A renormalized lower bound for a spin-½ chain with XXZ, ZXX, YY and Z terms

Each site n ∈ ℤ has a spin ½, with Pauli matrices Xₙ, Yₙ, Zₙ, and

H = Σₙ [−XₙXₙ₊₁Zₙ₊₂ − ZₙXₙ₊₁Xₙ₊₂ + 2 YₙYₙ₊₁ − 0.5 Zₙ].

Bound the ground-state energy per site, e, by consistent marginals that a matrix-product tensor compresses.

Bounds are rounded outwards (lower ones down, upper ones up). Gaps come from the printed numbers.

Take the matrix-product state with A(↑) = [[3, 0], [0, −1]] and A(↓) = [[0, 2], [2, 0]]. On the entries 11, 12, 22 of a symmetric M, its transfer map M → ΣAMAᵀ is [[9, 0, 4], [0, 1, 0], [4, 0, 1]], with leading eigenvalue 5 + 4√2 ≈ 10.66. Contracting with the fixed point [[0.707, 0], [0, 0.293]] (shown rounded) on both sides gives ⟨XₙXₙ₊₁Zₙ₊₂⟩ = 0.3737, ⟨ZₙXₙ₊₁Xₙ₊₂⟩ = 0.3737, ⟨YₙYₙ₊₁⟩ = −0.7009 and ⟨Zₙ⟩ = 0.4692, so e ≤ −2.383. Bond dimension χ = 48 gives e ≤ −2.499. The best product state found has −2.031, which puts the correlation energy at about 0.468. Gaps to −2.499, in brackets below, are fractions of that.

Minimizing the energy over density matrices of a window whose left and right marginals agree gives e ≥ −4.017 on 3 sites (324%), −2.719 on 4 (47%), −2.707 on 5 (44%), −2.706 on 6 (44%), −2.570 on 7 (15%) and −2.565 on 8 (14%), the last in 12 s.

Beyond six sites, keep only ω = (1⊗W⊗1)ρ(1⊗W⊗1)ᵀ, of side 4χ², where W sends the inner spins to the product of their matrices: ↑↑ → [[9, 0], [0, 1]], ↑↓ → [[0, 6], [−2, 0]], ↓↑ → [[0, −2], [6, 0]], ↓↓ → [[4, 0], [0, 4]], and so on. If R and L multiply in one more spin's matrix on the right and on the left, the next length's ω′ ⪰ 0 has tr_right ω′ = (1⊗R)ω(1⊗R)ᵀ and tr_left ω′ = (L⊗1)ω(L⊗1)ᵀ. The state is also averaged over the rotation by π about z, which the six-site ρ must respect. The true state meets all these conditions whatever the tensor, so each entry below is a lower bound on e. A column ends when it stalls, closes the gap or grows costly.

sites | side of ρ | the tensor above | a χ = 3 tensor with energy −2.420 | a χ = 4 tensor with energy −2.464
8 | 256 | −2.572 (16%), 0.2 s | −2.565 (14%), 0.6 s | −2.565 (14%), 5 s
12 | 4096 | −2.559 (13%), 0.3 s | −2.542 (9.2%), 2 s | −2.534 (7.5%), 18 s
16 | 65536 | −2.554 (12%), 0.5 s | −2.535 (7.7%), 3 s | −2.525 (5.6%), 32 s
24 | 2²⁴ | −2.551 (11%), 0.9 s | −2.532 (7.1%), 5 s | −2.523 (5.1%), 65 s
32 | 2³² | −2.551 (11%), 1 s | −2.532 (7.1%), 9 s | not run

Compression leaves a gap of 0.024 at best in this table, 2.8 times smaller than the 0.066 of eight full sites. A random χ = 2 tensor gives −2.611 (24%) on 12 sites. Altogether −2.523 ≤ e ≤ −2.499. The lower bound comes from the table's entry for 24 sites and χ = 4, and the upper from the state with χ = 48, by separate certificates that are not printed.

uncertified mean | optimum on 24 sites, χ = 4 | a trial state of large χ
XₙXₙ₊₁Zₙ₊₂ | 0.4193 | 0.4136
ZₙXₙ₊₁Xₙ₊₂ | 0.4193 | 0.4136
YₙYₙ₊₁ | −0.7738 | −0.7570
Zₙ | 0.2722 | 0.3168